Stability against breakup of d d K⁻ π⁻

Four point charges move in continuous three-dimensional space, with H = Σ pᵢ²/2mᵢ + Σᵢ<ⱼ qᵢqⱼ/rᵢⱼ and ħ = 1. Particles 1 to 4 are d, d, K⁻, π⁻, with charges +1, +1, −1, −1 and masses 17.75, 17.75, 4.672, 1.321 in muon masses, so that energies are in muonic hartree. Only Coulomb forces act, and nothing decays. E is the bottom of the spectrum, at zero total momentum, with identical particles symmetric in space. Labels such as 13 name groups of particles. Is there a bound state, and by how much?

All bounds are rounded outwards (lower ones down, upper ones up), with T and the required −V rounded up. Percentages come from the printed numbers and, except the first trial function's, are rounded down.

By the HVZ theorem the continuum starts at the lowest breakup into two fragments. A trial energy proves binding only against lower bounds on those. A fragment with no attraction counts as 0, and a pair with attraction −g/r and ν = 1/mᵢ + 1/mⱼ has −g²/(2ν). Triples are bounded below by a verified local energy (Barta) or by their pairs. Upper bounds come from Gaussians or from their own breakups. Rounded outwards:
13 (d K⁻), 23: g = 1, ν = 1/17.75 + 1/4.672, energy [−1.84926, −1.84925]
14 (d π⁻), 24: g = 1, ν = 1/17.75 + 1/1.321, energy [−0.61475, −0.61474]
123 (d d K⁻): [−1.99344, −1.98566], at least 7.3% below its pair 13
124 (d d π⁻): [−0.68607, −0.68447], at least 11% below its pair 14
134 (d K⁻ π⁻), 234: [−1.85200, −1.84925], not shown to be below its pair 13

The breakups, up to symmetry, are:
fragments | their charges | energy
13 + 24 | 0, 0 | [−2.46401, −2.46399]
123 + 4 | +1, −1 | [−1.99344, −1.98566]
134 + 2 | −1, +1 | [−1.85200, −1.84925]
124 + 3 | +1, −1 | [−0.68607, −0.68447]
12 + 34 | +2, −2 | 0
The lowest is 13 + 24.

A first trial function is exp(−Σ aᵢⱼrᵢⱼ²), with a₁₃ = a₂₃ = 1.7, a₁₄ = a₂₄ = 0.19 and the rest zero. Its kinetic energy is (3/2)Σaν ≈ (3/2)(2 × 1.7 × 0.2704 + 2 × 0.19 × 0.8133) ≈ 1.843. Each ⟨1/r⟩ is √(8/(πΩ)), where Ω is the pair's resistance in a network of conductances aᵢⱼ: Ω₁₂ = 1.058, Ω₁₃ = Ω₂₃ = 0.5587, Ω₁₄ = Ω₂₄ = 2.896, Ω₃₄ = 2.926. The potential energy is 1.551 − 2 × 2.135 − 2 × 0.9377 + 0.9329 ≈ −3.662. The total, about −1.819, is 26% short of −2.46401.

Sums of such Gaussians, symmetrized and with every aᵢⱼ locally optimized as a random search adds terms, under a growing cap on their widths, give in ball arithmetic the upper bounds U. Margins are relative, and rounded down.
Gaussians | U | margin below −2.46401 | seconds
1 | −2.160 | −12.4% | 0.03
3 | −2.452 | −0.488% | 0.1
8 | −2.573 | 4.42% | 0.4
20 | −2.60844 | 5.86% | 1.3
60 | −2.61483 | 6.12% | 3.2
200 | −2.61533 | 6.14% | 15

U first passes −2.46401 with eight Gaussians. The system is bound, by at least 0.151. A separate splitting of H into triples gives E ≥ −2.9980, so the binding energy is at most 0.535.

In the last trial state (⟨1/r⟩ is rounded so as to raise the energy, and ⟨r⟩ is uncertified):
pairs | qᵢqⱼ | ⟨1/r⟩ | ⟨r⟩ | ⟨r⟩ of the pair alone
12 | +1 | 1.3971 | 0.874 | –
13, 23 | −1 | 2.6746 | 0.623 | 0.406
14, 24 | −1 | 1.1116 | 1.31 | 1.22
34 | +1 | 0.94495 | 1.42 | –
Its potential energy is thus V ≤ −5.2303, and its kinetic energy is found to be T ≤ 4.5934/m₁ + 4.5934/m₂ + 7.0293/m₃ + 0.78366/m₄. For other masses the same state, best dilated, gives E ≤ −V²/(4T). That proves binding if it's below each breakup whose fragments don't have opposite charges, since a 1/r tail binds any that do. For example:
change | T | E ≤ | those breakups ≥ | verdict
m₁ × 0.8 | 2.6801 | −2.5517 | −2.4536 (14 + 23) | bound
m₁ × 1.25 | 2.5637 | −2.6676 | −2.5445 (13 + 24) | bound
m₃ × 0.8 | 2.9915 | −2.2861 | −2.1585 (13 + 24) | bound
m₃ × 1.25 | 2.3145 | −2.9548 | −2.8119 (13 + 24) | bound
m₄ × 0.8 | 2.7637 | −2.4745 | −2.3480 (13 + 24) | bound
m₄ × 1.25 | 2.4968 | −2.7391 | −2.6047 (13 + 24) | bound
m₁ and m₂ × 0.8 | 2.7448 | −2.4916 | −2.3620 (13 + 24) | bound
m₁ and m₂ × 1.25 | 2.5119 | −2.7226 | −2.5531 (13 + 24) | bound
At the original masses it's enough that −V ≥ 5.0772 > √(4 × 2.6154 × 2.46401). The repulsions add up to at most 2.343 and can only raise thresholds, so they could all be 6.5% stronger.

Suppose that only one level of the trial state's symmetry lay below ρ = −2.46401, which isn't proved. With the state's variance of 0.114 and ρ − U ≥ 0.151, Temple's inequality would give E ≥ −2.615334 − 0.114/0.151 ≥ −3.371, no better than −2.9980. A further calculation, which weights the residual by the inverse kinetic energy (Lehmann and Goerisch), would give −2.615941. Without the hypothesis, this shows only that some level lies between that value and ρ.